Order of two Bloch levels at M in a tetragonal lattice with space group P4₃

A particle in the infinite continuum has H = −∇² + V, with

V = −0.6 C₁ − C₂
C₁ = sin x cos z − sin y sin z
C₂ = sin(x + y) cos z + sin(x − y) sin z

The coordinates are the phases bᵢ·r of the cell's reciprocal basis, so ∇² = ∂x² + ∂y² + 1.5∂z², with energies in units of ħ²b₁²/2m. Reciprocal vectors G = (h, j, l) have integer entries, and |G|² = h² + j² + 1.5l².

At Bloch vector k = (1/2, 1/2, 0), sector A is odd under (x, y, z) → (−y, x, z + 3π/2). Sector B is even under (−y, x, z + 3π/2). Bound their lowest levels, E_A and E_B, and Δ = E_B − E_A.

Bounds are rounded outwards (lower ones down, upper ones up), and each term in a sum's upper bound is rounded up. Percentages, and bounds on Δ for this V, come from the printed numbers.

Term by term V ≥ −(0.6×2 + 1×2) = −3.2, and subdividing the cell proves V ≥ v = −1.93.

Sector A has symmetrized waves of kinetic energy 0.5, 2, 2, …, of which seven are needed.

function | kinetic energy t | mean square
f₁ = sin(x/2) sin(y/2) | 0.5 | 1/4
f₂ = sin(x/2 + y/2) sin z + sin(x/2 − y/2) cos z | 2 | 1/2
f₃ = sin(x/2 + y/2) cos z − sin(x/2 − y/2) sin z | 2 | 1/2
f₄ = sin(3x/2 + y/2) cos z − sin(x/2 − 3y/2) sin z | 4 | 1/2
f₅ = sin(3x/2 − y/2) sin z − sin(x/2 + 3y/2) cos z | 4 | 1/2
f₆ = sin(3x/2 − y/2) cos z + sin(x/2 + 3y/2) sin z | 4 | 1/2
f₇ = sin(3x/2 + 3y/2) cos z − sin(3x/2 − 3y/2) sin z | 6 | 1/2

C₁f₁ = −(1/4) f₂ + (1/4) f₃ − (1/4) f₄ + (1/4) f₆
C₂f₁ = −(1/4) f₃ + (1/4) f₄ − (1/4) f₅ − (1/4) f₇
Vf₁ = 0.15 f₂ + 0.1 f₃ − 0.1 f₄ + 0.25 f₅ − 0.15 f₆ + 0.25 f₇

So f₁ has energy θ = 0.5, and squared couplings (after normalization) w₂ = 0.15²×2 = 0.045, w₃ = 0.1²×2 = 0.02, w₄ = 0.1²×2 = 0.02, w₅ = 0.25²×2 = 0.125, w₆ = 0.15²×2 = 0.045 and w₇ = 0.25²×2 = 0.125. Orthogonal to f₁, H ≥ t + v ≥ 2 − 1.93 = 0.07. By the Schur complement, any E below 0.07 with Σ w/(t + v − E) ≤ θ − E is a lower bound. At E = −0.08 the sum is 0.065/0.15 + 0.19/2.15 + 0.125/4.15 ≤ 0.434 + 0.089 + 0.031 = 0.554, and θ − E = 0.58, so E_A ≥ −0.08. Temple's inequality gives nothing from f₁, since 0.07, the bound on the sector's second level, doesn't exceed θ. V averages 0 in f₅, so f₁ + u f₅ has energy (0.5 + u + 8 u²)/(1 + 2 u²), and u = −0.071 gives E_A ≤ 0.47.

Sector B starts at t = 0.5, 2, 2, …, of which seven are needed.

function | t | mean square
g₁ = cos(x/2) cos(y/2) | 0.5 | 1/4
g₂ = sin(x/2 + y/2) sin z − sin(x/2 − y/2) cos z | 2 | 1/2
g₃ = sin(x/2 + y/2) cos z + sin(x/2 − y/2) sin z | 2 | 1/2
g₄ = sin(3x/2 + y/2) cos z + sin(x/2 − 3y/2) sin z | 4 | 1/2
g₅ = sin(3x/2 − y/2) sin z + sin(x/2 + 3y/2) cos z | 4 | 1/2
g₆ = sin(3x/2 − y/2) cos z − sin(x/2 + 3y/2) sin z | 4 | 1/2
g₇ = sin(3x/2 + 3y/2) cos z + sin(3x/2 − 3y/2) sin z | 6 | 1/2

C₁g₁ = −(1/4) g₂ + (1/4) g₃ + (1/4) g₄ + (1/4) g₆
C₂g₁ = (1/4) g₃ + (1/4) g₄ + (1/4) g₅ + (1/4) g₇
Vg₁ = 0.15 g₂ − 0.4 g₃ − 0.4 g₄ − 0.25 g₅ − 0.15 g₆ − 0.25 g₇

Here θ = 0.5, and w₂ = 0.15²×2 = 0.045, w₃ = 0.4²×2 = 0.32, w₄ = 0.4²×2 = 0.32, w₅ = 0.25²×2 = 0.125, w₆ = 0.15²×2 = 0.045 and w₇ = 0.25²×2 = 0.125. E must stay below 2 − 1.93 = 0.07. At E = −0.44 the sum is 0.365/0.51 + 0.49/2.51 + 0.125/4.51 ≤ 0.716 + 0.196 + 0.028 = 0.940, and θ − E = 0.94, so E_B ≥ −0.44. Temple fails, as 0.07 ≤ θ. V averages 0 in g₃, so g₁ + u g₃ has energy (0.5 − 1.6 u + 4 u²)/(1 + 2 u²), and u = 0.24 gives E_B ≤ 0.32.

So far −0.91 ≤ Δ ≤ 0.4, which leaves the order open. Now let P project on a sector's n functions of least kinetic energy, listed above or not. Ritz's upper bound ignores the rest. Schur's lower bound keeps the couplings to them, but lowers V to −1.93 among them. Aronszajn's lowers W = V + 1.93 ≥ 0 to WP(PWP)⁻¹PW, and also bounds the second level, which Temple's inequality needs.

sector | n | Ritz (upper) | Schur | Aronszajn | Temple | (upper − best lower)/splitting | time
A | 1 | 0.50 | −0.08 | −0.04 | no bound | 226% | 4 ms
A | 3 | 0.46 | 0.22 | 0.29 | −3.52 | 71% | 4 ms
A | 9 | 0.403 | 0.366 | 0.367 | 0.265 | 15% | 4 ms
A | 20 | 0.3798 | 0.3778 | 0.3778 | 0.3666 | 0.84% | 5 ms
A | 47 | 0.37833 | 0.37821 | 0.37821 | 0.37694 | 0.050% | 10 ms
A | 106 | 0.37822798 | 0.37822768 | 0.37822768 | 0.37822136 | 0.00013% | 24 ms
B | 1 | 0.50 | −0.44 | −0.28 | no bound | 326% | 4 ms
B | 3 | 0.29 | 0.01 | 0.05 | −1.93 | 100% | 4 ms
B | 9 | 0.171 | 0.125 | 0.128 | 0.045 | 18% | 5 ms
B | 20 | 0.1475 | 0.1367 | 0.1375 | 0.1010 | 4.2% | 6 ms
B | 47 | 0.13934 | 0.13907 | 0.13907 | 0.13717 | 0.11% | 10 ms
B | 106 | 0.1391069 | 0.1391057 | 0.1391057 | 0.1390893 | 0.00050% | 25 ms

Hence −0.23912228 ≤ Δ ≤ −0.23912078, and B is lower. Among all the levels at this k (uncertified), E_A is band 4 and E_B is band 1.

First-order perturbation theory gives Δ = 0, missing the splitting. Second order gives 0.5 − 0.065/1.5 − 0.19/3.5 − 0.125/5.5 ≈ 0.379654 for A, which is provably too high, by about 0.60% of |Δ|. For B it gives 0.5 − 0.365/1.5 − 0.49/3.5 − 0.125/5.5 ≈ 0.093939, which is provably too low, by about 19% of |Δ|.

By Hellmann–Feynman, ⟨C⟩ is a level's slope in that term's amplitude. Every term has mean 0 in f₁ and g₁. The means in the converged states are uncertified.

term | mean in state A | in state B
C₁ | 0.07 | 0.41
C₂ | 0.21 | 0.40

Removing any one term leaves a proved |Δ| ≤ 0.000001.